Ground state of 22 particles with the Riesz repulsion 1/r² on an oblate spheroid

22 identical classical particles lie on the spheroid ρ² + (z/0.25)² = 1 (ρ is the distance from the z axis). Each of the 231 pairs adds v = 1/r², with r the straight-line distance. Enclose the lowest energy E₀ over all configurations.

Bounds, including the cost of any other n, are rounded outwards (lower ones down, upper ones up). Gaps come from the printed bounds.

The tangent in r² at r = 1.45 gives v ≥ 0.95124 − 0.22622r² (rounded outwards). All points lie in a ball of squared radius 1, so Σ_pairs r² ≤ 484, and E₀ ≥ 110. A regular 22-gon at ρ = 1 has the distances 0.285, 0.563, 0.831, 1.081, 1.31, 1.511, 1.683, 1.819, 1.919, 1.98, 2. Unrounded, they give v = 12.34, 3.150, 1.449, 0.8553, 0.5830, 0.4377, 0.3533, 0.3021, 0.2716, 0.2552, 0.2500, so E₀ ≤ 443.

The best of 600 numerical descents (point group D2), with its particles grouped by place on the meridian, and with distances and energies from the unrounded positions:
particles | ρ | z | azimuths φ (°) | nearest r | Σv within
4 | 0.478 | 0.22 | 35 125 215 305 | 0.571 | 10.94
14 | 1 | −0.005 to 0.005 | 0 26 51 77 103 129 154 180 206 231 257 283 309 334 | 0.445 | 113.76
4 | 0.478 | −0.22 | 80 170 260 350 | 0.571 | 10.94
Pairs between rows add 66.16 (1 with 2), 32.71 (1 with 3), 66.16 (2 with 3). The total, verified and rounded up, gives E₀ ≤ 300.67.

Let K(x, x′) = Σ_m K_m(s, s′) cos m(φ − φ′), s being the place on the meridian. If each K_m is a positive semidefinite form in a few functions of s, then Σ_ij K, with i = j included, is a sum of squares. Subtracting it and sharing the one-body terms among the pairs gives E₀ ≥ 231 min [v − 2K(x, x′) + W(x) + W(x′)] with W = −K(x, x)/21. With functions adapted to the trial configuration above, a semidefinite program picks K at sampled positions, and the minimum is then bounded rigorously on small cells that cover all positions. Its dual, the relaxed optimum, is a pair distribution that no configuration need have. The table gives its (uncertified) particle count and mean z in zones cut midway between the rows above. Gaps are relative to 22a|v′(a)| = 222, with a = 0.445 the median nearest distance.
functions for m = 0, 1, … | relaxed optimum | lower bound | gap | seconds
4 2 1 1 1 | 1.12 at 0.24, 19.74 at ≈0, 1.14 at −0.24 | 232.6 | 31% | 4.5
5 3 3 1 1 1 1 | 2.53 at 0.23, 16.92 at ≈0, 2.55 at −0.23 | 270.4 | 14% | 4.8
8 5 5 3 3 2 1 1 1 1 | 3.53 at 0.22, 14.92 at ≈0, 3.55 at −0.22 | 294.25 | 2.9% | 6.1
10 8 7 6 5 5 3 3 3 2 1 1 1 1 | 3.99 at 0.22, 14.02 at ≈0, 3.99 at −0.22 | 300.44 | 0.10% | 11
13 11 10 9 9 8 7 6 5 5 3 3 3 2 1 1 1 1 1 | 4 at 0.22, 14 at ≈0, 4 at −0.22 | 300.52 | 0.068% | 10

A harmonic costs nothing on a thin ring where its own sum vanishes. On the trial's largest row, the unrounded angles give Σ_ij cos m(φ − φ′) = 0, 3×10⁻⁷, 0, 0, 0, 0.0003, 0, 0.0006, 0, 2×10⁻⁹, 0, 9×10⁻⁶, 0, 196 for m = 1 to 14. Most of the best kernel's gap of 0.15 is lost in passing from sampled positions to whole cells.

The number n of particles with |z| < 0.25 cos(9π/32) ≈ 0.159 is 14 in the trial and 14 in the best kernel's relaxed optimum. Once n is fixed, pairs with two, one or no particles there can have separate minima. For n = 14 a new kernel gives 91 × 1.29322 + 112 × 1.30649 + 28 × 1.30417 ≥ 300.52. One more kernel is made for n = 0 to 13 together and one for n = 15 to 22 together (71 s in all), and each n takes the best bound from any kernel, the earlier ones included:
n | E, at least
0 to 11 | 308.64
12 | 305.57
13 | 302.44
14 | 300.52
15 | 301.29
16 | 304.37
17 to 22 | 307.22
Every ground state thus has n = 14, and any other n costs at least 0.62 more. In all, 300.52 ≤ E₀ ≤ 300.67, a gap of 0.068% against the tangent's 86%.